Local energies for the quantum Fredrickson–Andersen model on two triangles that share a side

The bonds ⟨ij⟩ are 1–2, 1–3, 2–3, 2–4, 3–4. Each site is 0 or 1 (excited, at energy δ), and at least one is excited. A site flips with amplitude −g times its number of excited neighbours. Enclose the lowest eigenvalue E₀ for
  (a) g = 2 on sites 1, 4 and 1 elsewhere; δ = 4 on sites 1, 4 and −4 elsewhere
  (b) g = 2; δ = 1

Bounds are rounded outwards (lower ones down, upper ones up). Percentages come from the rounded numbers as printed.

(a) No off-diagonal element is positive, so by Perron–Frobenius some ground state is nonnegative and has every symmetry. Up to the site permutations (1 4) and (2 3), the amplitudes (with their weights) are ψ₁ on 1000 (2), ψ₂ on 0100 (2), ψ₃ on 1100 (4), ψ₄ on 1001 (1), ψ₅ on 0110 (1), ψ₆ on 1110 (2), ψ₇ on 1101 (2), ψ₈ on 1111 (1). The weight w counts the configurations that share an amplitude. H is symmetric for the squared norm Σ wψ², and ⟨H⟩ = Σ wψ(Hψ)/Σ wψ². On the amplitudes, H acts as
  (Hψ)₁ = 4ψ₁ − 2ψ₃
  (Hψ)₂ = −4ψ₂ − 4ψ₃ − ψ₅
  (Hψ)₃ = −ψ₁ − 2ψ₂ − 2ψ₆ − 2ψ₇
  (Hψ)₄ = 8ψ₄ − 4ψ₇
  (Hψ)₅ = −2ψ₂ − 8ψ₅ − 8ψ₆
  (Hψ)₆ = −4ψ₃ − 4ψ₅ − 4ψ₆ − 4ψ₈
  (Hψ)₇ = −4ψ₃ − 2ψ₄ + 4ψ₇ − 3ψ₈
  (Hψ)₈ = −8ψ₆ − 6ψ₇
The row sums are 2, −9, −7, 4, −18, −16, −5, −14, so E₀ ≥ −18 (Gershgorin).

For any positive ψ, the lowest level is a weighted average of the entry-by-entry ratios Hψ/ψ, as the overlap of ψ with that nonnegative ground state shows. So the least ratio is a lower bound (Barta), while ⟨H⟩ is an upper bound. ψ = (1, 1, 1, 1, 6, 4, 1, 3) gives Hψ = (2, −14, −13, 4, −82, −56, −11, −38), with ratios of about 2, −14, −13, 4, −13.67, −14, −11, −12.67. The least gives E₀ ≥ −14, and ⟨H⟩ = (4 − 28 − 52 + 4 − 492 − 448 − 22 − 114)/(2 + 2 + 4 + 1 + 36 + 32 + 2 + 9) = −287/22 ≤ −13.0454.

ψ = (2, 12, 10, 2, 71, 47, 8, 32) gives Hψ = (−12, −159, −136, −16, −968, −640, −108, −424), with ratios of about −6, −13.25, −13.6, −8, −13.63, −13.62, −13.5, −13.25. The least gives E₀ ≥ −968/71 ≥ −13.6339, and ⟨H⟩ = (−48 − 3816 − 5440 − 32 − 68728 − 60160 − 1728 − 13568)/(8 + 288 + 400 + 4 + 5041 + 4418 + 128 + 1024) ≤ −13.5726.

Hence −13.6339 ≤ E₀ ≤ −13.5726, a gap of 1.1% of the trial energy's depth below the best unsymmetrized configuration (at −8). Numerically (uncertified) E₀ ≈ −13.5769, so the lower bound has 93% of the slack.

(b) Now
  (Hψ)₁ = ψ₁ − 4ψ₃
  (Hψ)₂ = ψ₂ − 4ψ₃ − 2ψ₅
  (Hψ)₃ = −2ψ₁ − 2ψ₂ + 2ψ₃ − 4ψ₆ − 2ψ₇
  (Hψ)₄ = 2ψ₄ − 8ψ₇
  (Hψ)₅ = −4ψ₂ + 2ψ₅ − 8ψ₆
  (Hψ)₆ = −8ψ₃ − 4ψ₅ + 3ψ₆ − 4ψ₈
  (Hψ)₇ = −4ψ₃ − 4ψ₄ + 3ψ₇ − 6ψ₈
  (Hψ)₈ = −8ψ₆ − 12ψ₇ + 4ψ₈
The row sums are −3, −5, −8, −6, −10, −13, −11, −16, so E₀ ≥ −16.

ψ = (1, 2, 2, 2, 3, 3, 3, 4) gives Hψ = (−7, −12, −20, −20, −26, −35, −31, −44), with ratios of about −7, −6, −10, −10, −8.67, −11.67, −10.33, −11. The least gives E₀ ≥ −35/3 ≥ −11.6667, and ⟨H⟩ = (−14 − 48 − 160 − 40 − 78 − 210 − 186 − 176)/(2 + 8 + 16 + 4 + 9 + 18 + 18 + 16) = −912/91 ≤ −10.0219.

ψ = (3, 4, 7, 8, 9, 12, 12, 17) gives Hψ = (−25, −42, −72, −80, −94, −124, −126, −172), with ratios of about −8.33, −10.5, −10.29, −10, −10.44, −10.33, −10.5, −10.12. The least gives E₀ ≥ −21/2 = −10.5, and ⟨H⟩ = (−150 − 336 − 2016 − 640 − 846 − 2976 − 3024 − 2924)/(18 + 32 + 196 + 64 + 81 + 288 + 288 + 289) = −1614/157 ≤ −10.2802.

Hence −10.5 ≤ E₀ ≤ −10.2802, a gap of 1.9% of the trial energy's depth below the best unsymmetrized configuration (at 1). Numerically E₀ ≈ −10.2864, so the lower bound has 97% of the slack.